An electron in a layer with image forces, an electric field and a magnetic field: local-energy bounds

In effective atomic units, H = −½ d²/dz² − 0.25/z − ½z + 0.03125(z − 1)² acts in the 1D continuum region 0 < z < 4, with ψ = 0 on both walls. The 1/z term is the attraction to an image charge. The electric force is 0.5, towards the right wall. A magnetic field B = 0.25 lies in the plane of the walls, and the momentum along them centres its parabola at z = 1. Bound E, the lowest level, from both sides.

Bounds, including intermediate ones, are rounded outwards (lower ones down, upper ones up). Gaps and shortfalls come from the printed numbers.

The terms 0.03125 − 0.5625z + 0.03125z² are at least −55/32. Removing the wall at z = 4 lowers every level, to the Coulomb level n = 1, so E ≥ −0.25²/(2·1²) − 55/32 = −1.750. A share 0.32 of the kinetic energy holds −0.25/z above its level n = 1, −0.03125/0.32. The other 0.68 sees the empty cavity, whose lowest level exceeds 0.3084, so E ≥ 0.68·0.3084 − 0.03125/0.32 − 55/32 ≥ −1.607. The tangent 0.25/z ≤ (3/32)/z² + 1/6 turns the empty cavity's Bessel order 1/2 into 1/4. That function's first positive zero exceeds 2.78, so E ≥ 2.78²/32 − 1/6 − 55/32 ≥ −1.644.

Put z = 4x and write ψ = f(x). On 0 < x < 1,
  Hf = [−x f″ − (2 − x + 72x² − 16x³)f]/(32x).
The boundary conditions are f(0) = 0 and f(1) = 0. If f > 0 inside, E lies between the extremes of the local energy e = Hf/f (Barta). For e to stay finite, f needs f″(0) = −2f′(0) and f″(1) = 0.

For f = a₀ + a₁x + a₂x² + a₃x³ + a₄x⁴ that means a₀ = 0, a₁ + a₂ = 0, a₀ + a₁ + a₂ + a₃ + a₄ = 0 and a₂ + 3a₃ + 6a₄ = 0, so f = 3x − 3x² − x³ + x⁴ = x(1 − x)(3 − x²). Then e = (15 − 214x + 47x² + 72x³ − 16x⁴)/(96 − 32x²), which is least at x = 1 and greatest at x = 0, so −1.5 ≤ E ≤ 5/32.

Degree 5 allows:
  f = x(1 − x)(1 + 5x² − 4x³) = x − x² + 5x³ − 9x⁴ + 4x⁵,
  f′ = 1 − 2x + 15x² − 36x³ + 20x⁴,
  f″ = −2 + 30x − 108x² + 80x³,
  32x·Hf = −27x² + 25x³ + 31x⁴ − 393x⁵ + 732x⁶ − 432x⁷ + 64x⁸,
  e = (−27 − 2x + 29x² − 364x³ + 368x⁴ − 64x⁵)/(32 + 160x² − 128x³).
Expand both polynomials in x^j(1 − x)^(5 − j):
j | numerator | denominator | ratio
0 | −27 | 32 | −0.844
1 | −137 | 160 | −0.856
2 | −249 | 480 | −0.519
3 | −559 | 672 | −0.832
4 | −416 | 384 | −1.083
5 | −60 | 64 | −0.938
The denominators are positive, so f has no other zero and e is a weighted mean of the ratios. Rows 4 and 2, rounded outwards, prove −1.084 ≤ E ≤ −0.518. Subdivision sharpens that to −0.983 ≤ E ≤ −0.744, with e least near x = 0.88.

Degree 10 does better:
  f = x(1 − x)(3 + 15x² − 10x³ + 16x⁴ − 13x⁵ − 17x⁶ + 17x⁷ − 3x⁸) = 3x − 3x² + 15x³ − 25x⁴ + 26x⁵ − 29x⁶ − 4x⁷ + 34x⁸ − 20x⁹ + 3x¹⁰,
  f′ = 3 − 6x + 45x² − 100x³ + 130x⁴ − 174x⁵ − 28x⁶ + 272x⁷ − 180x⁸ + 30x⁹,
  f″ = −6 + 90x − 300x² + 520x³ − 870x⁴ − 168x⁵ + 1904x⁶ − 1440x⁷ + 270x⁸,
  32x·Hf = −81x² + 51x³ − 191x⁴ − 335x⁵ + 2292x⁶ − 4197x⁷ + 3872x⁸ − 372x⁹ − 2538x¹⁰ + 1987x¹¹ − 536x¹² + 48x¹³,
  e = (−81 − 30x − 221x² − 556x³ + 1736x⁴ − 2461x⁵ + 1411x⁶ + 1039x⁷ − 1499x⁸ + 488x⁹ − 48x¹⁰)/(96 + 480x² − 320x³ + 512x⁴ − 416x⁵ − 544x⁶ + 544x⁷ − 96x⁸).
Expand both polynomials in x^j(1 − x)^(10 − j):
j | numerator | denominator | ratio
0 | −81 | 96 | −0.8438
1 | −840 | 960 | −0.8750
2 | −4136 | 4800 | −0.8617
3 | −13124 | 15040 | −0.8726
4 | −27874 | 31872 | −0.8746
5 | −40289 | 47008 | −0.8571
6 | −40574 | 47616 | −0.8521
7 | −27283 | 31648 | −0.8621
8 | −11075 | 12832 | −0.8631
9 | −2378 | 2816 | −0.8445
10 | −222 | 256 | −0.8672
Rows 1 and 0, rounded outwards, prove −0.8750 ≤ E ≤ −0.8437. Subdivision sharpens that to −0.8673 ≤ E ≤ −0.8437, with e least near x = 0.25.

The next level is Δ ≈ 0.992 higher. Polynomials fitted to flatten e about a numerical solution's energy, checked exactly, give:
degree | lower | upper | gap/Δ | seconds
6 | −0.92 | −0.78 | 0.14 | 0.009
8 | −0.8642 | −0.8566 | 0.0077 | 0.01
10 | −0.8610 | −0.8594 | 0.0016 | 0.02
12 | −0.860210 | −0.860166 | 4.4e-5 | 0.02
15 | −0.86018832 | −0.86018807 | 2.5e-7 | 0.04

At E ≈ −0.8602 the eigenfunction's series begins x − x² + 5.09x³ − 9.23x⁴ + 12.6x⁵, and f/3 begins x − x² + 5x³ − 8.33x⁴ + 8.67x⁵. The printed f of degree 10 has ⟨z⟩ ≈ 2.367, against 2.364 for the eigenfunction (both uncertified). Its bounds are 0.024 Δ apart, while its mean energy is only 8.3e-6 Δ above E (from unrounded values). The comparison bounds fall short of the best upper bound by 0.90 Δ (free atom), 0.75 Δ (shared kinetic energy) and 0.79 Δ (inverse-square tangent).

The lowest level of H + gz is concave in g, with slope ⟨z⟩. Local-energy bounds put it above −0.836600 at g = 0.01, above −0.883870 at g = −0.01 and below −0.860188 at g = 0. The two chords give 2.3588 ≤ ⟨z⟩ ≤ 2.3682.